When does the tail 1/r⁶ + 1/r¹² outside a hard core first bind in the s wave? Pointwise and averaged bounds

Take H = −∇² − g v(r) (ħ = 1, mass ½) in the continuum in three dimensions, with v(r) = 1/r⁶ + 1/r¹² outside a hard core at r = 1, where the wavefunction vanishes. Bound states with ℓ = 0 appear at g = g₁, g₂, …. Write the radial function at zero energy as f/r, and bound g₁ by iterating from f₀ = 1 − 1/r. Compare the start 1 − 1/r², and the case of ℓ = 1.

Bounds are rounded outwards (lower ones down, upper ones up), and Temple's parameter ρ is rounded down. Errors and gaps come from the printed numbers.

Let h = Gf be the bounded solution of −h″ = v f with h(1) = 0. G has a positive kernel and eigenvalues 1/gⱼ, so g₁ lies between the extremes of f/Gf for any positive f (Collatz–Wielandt). Put fₙ₊₁ = Gfₙ.

v f₀ = 1/r⁶ − 1/r⁷ + 1/r¹² − 1/r¹³
f₁ = 1/55 − 1/(20r⁴) + 1/(30r⁵) − 1/(110r¹⁰) + 1/(132r¹¹)
f₀/f₁ has an interior minimum just above 23.4 at r ≈ 1.1, and has its maximum 1/(1/55) = 55 at r = ∞.
v f₁ = 1/(55r⁶) − 1/(20r¹⁰) + 1/(30r¹¹) + 1/(55r¹²) − 13/(220r¹⁶) + 9/(220r¹⁷) − 1/(110r²²) + 1/(132r²³)
f₂ = 23203/36590400 − 1/(1100r⁴) + 1/(1440r⁸) − 1/(2700r⁹) − 1/(6050r¹⁰) + 13/(46200r¹⁴) − 3/(17600r¹⁵) + 1/(46200r²⁰) − 1/(60984r²¹)
f₁/f₂ has its minimum, from the slopes, (9/220)/(3893/2439360) = 99792/3893 ≈ 25.634 at r = 1, and has its maximum (1/55)/(23203/36590400) = 665280/23203 ≈ 28.672 at r = ∞. Then f₃ and f₄ are found in the same way, but not written out.

G is symmetric, so aᵢ₊ⱼ = ∫₁^∞ v fᵢ fⱼ dr depends only on i + j, and each aₖ/aₖ₊₁ is a Rayleigh quotient above g₁.
a₀ = 1/5 − 1/3 + 1/7 + 1/11 − 1/6 + 1/13 = 107/10010 ≈ 0.01068931
a₁ = 931757/2384474400 ≈ 0.0003907599, a₀/a₁ ≈ 27.35519
a₂ ≈ 0.000014544816, a₁/a₂ ≈ 26.86592
a₃ ≈ 5.4328344×10⁻⁷, a₂/a₃ ≈ 26.77206
a₄ ≈ 2.0308352×10⁻⁸, a₃/a₄ ≈ 26.75172

Temple's inequality needs a number ρ ≤ g₂. Here Tr G = ∫₁^∞ r v (1 − 1/r) dr = 13/220 ≈ 0.059091, so g₁ ≤ a₁/a₂ ≤ 26.87 gives g₂ ≥ 1/(13/220 − 1/26.87) ≥ 45.7. With ρ = 45.7, g₁ ≥ (ρaₖ₊₁ − aₖ)/(ρaₖ₊₂ − aₖ₊₁) if the numerator is positive, and k = 0 gives about 0.00716842/0.000273938. The row for fₙ gives the extremes of fₙ₋₁/fₙ, and then Temple's lower and Rayleigh's upper bound from the unrounded moments up to a₂ₙ, each pair with its relative gap.

iterate | least ratio | greatest | gap/g₁ | Temple | Rayleigh | gap/g₁
f₁ | 23.4 | 55.0 | 118% | 26.16 | 26.87 | 2.7%
f₂ | 25.6 | 28.7 | 12% | 26.723 | 26.7518 | 0.11%
f₃ | 26.43 | 27.10 | 2.5% | 26.7445 | 26.74605 | 0.0058%
f₄ | 26.667 | 26.820 | 0.57% | 26.745660 | 26.745743 | 0.00031%

A validated node count gives 26.7457249 < g₁ < 26.7457250, and g₂ ≈ 114.2. Measured from the middle of that interval, the last step divided the least ratio's error by 4.0 and Rayleigh's by 18. Knowing g₂ ≥ 114 would raise Temple's bound at f₂ to 26.74549, and cut its error from 0.085% to 0.00088%.

Starting instead from f₀ = 1 − 1/r²:
v f₀ = 1/r⁶ − 1/r⁸ + 1/r¹² − 1/r¹⁴
f₁ = 289/10010 − 1/(20r⁴) + 1/(42r⁶) − 1/(110r¹⁰) + 1/(156r¹²)
f₀/f₁ has an interior minimum just above 25.4 at r ≈ 1.2, and has its maximum 1/(289/10010) = 10010/289 ≈ 34.637 at r = ∞. Then f₂ is found in the same way, but not written out.
a₀ = 1/5 − 2/7 + 1/9 + 1/11 − 2/13 + 1/15 = 1312/45045 ≈ 0.02912643
a₁ ≈ 0.0010847844, a₀/a₁ ≈ 26.84997
a₂ ≈ 0.000040529525, a₁/a₂ ≈ 26.76529
So a₁/a₂ gives g₁ ≤ 26.766, an error of 0.076% instead of 0.46%, and f₁/f₂ lies between 26.40 and 27.53, a gap of 4.2% instead of 12%.

For ℓ = 1, the radial function is f/r², −h″ + 2h′/r = v f with h(1) = 0, and aᵢ₊ⱼ = ∫₁^∞ v fᵢ fⱼ dr/r². From f₀ = 1 − 1/r:
v f₀ = 1/r⁶ − 1/r⁷ + 1/r¹² − 1/r¹³
f₁ = 477/40040 − 1/(28r⁴) + 1/(40r⁵) − 1/(130r¹⁰) + 1/(154r¹¹)
f₀/f₁ has an interior minimum just above 38.1 at r ≈ 1.2, and has its maximum 1/(477/40040) = 40040/477 ≈ 83.941 at r = ∞. Then f₂ is found in the same way, but not written out.
a₀ = 1/7 − 1/4 + 1/9 + 1/13 − 1/7 + 1/15 = 11/2340 ≈ 0.004700855
a₁ ≈ 0.00011500569, a₀/a₁ ≈ 40.87497
a₂ ≈ 2.8328963×10⁻⁶, a₁/a₂ ≈ 40.59651
a₃ ≈ 6.9886633×10⁻⁸, a₂/a₃ ≈ 40.53560
a₄ ≈ 1.7247248×10⁻⁹, a₃/a₄ ≈ 40.52045
Tr G = 79/1820 ≈ 0.043407 and g₁ ≤ a₁/a₂ ≤ 40.6 allow ρ = 53.2. Temple's quotient at f₂ is about (8.85073×10⁻⁷)/(2.18687×10⁻⁸), so the moments give 40.472 ≤ g₁ ≤ 40.5205, while f₁/f₂ lies between 39.71 and 43.7. These gaps are 0.12% and 9.8% of the node count's g₁ ≈ 40.51.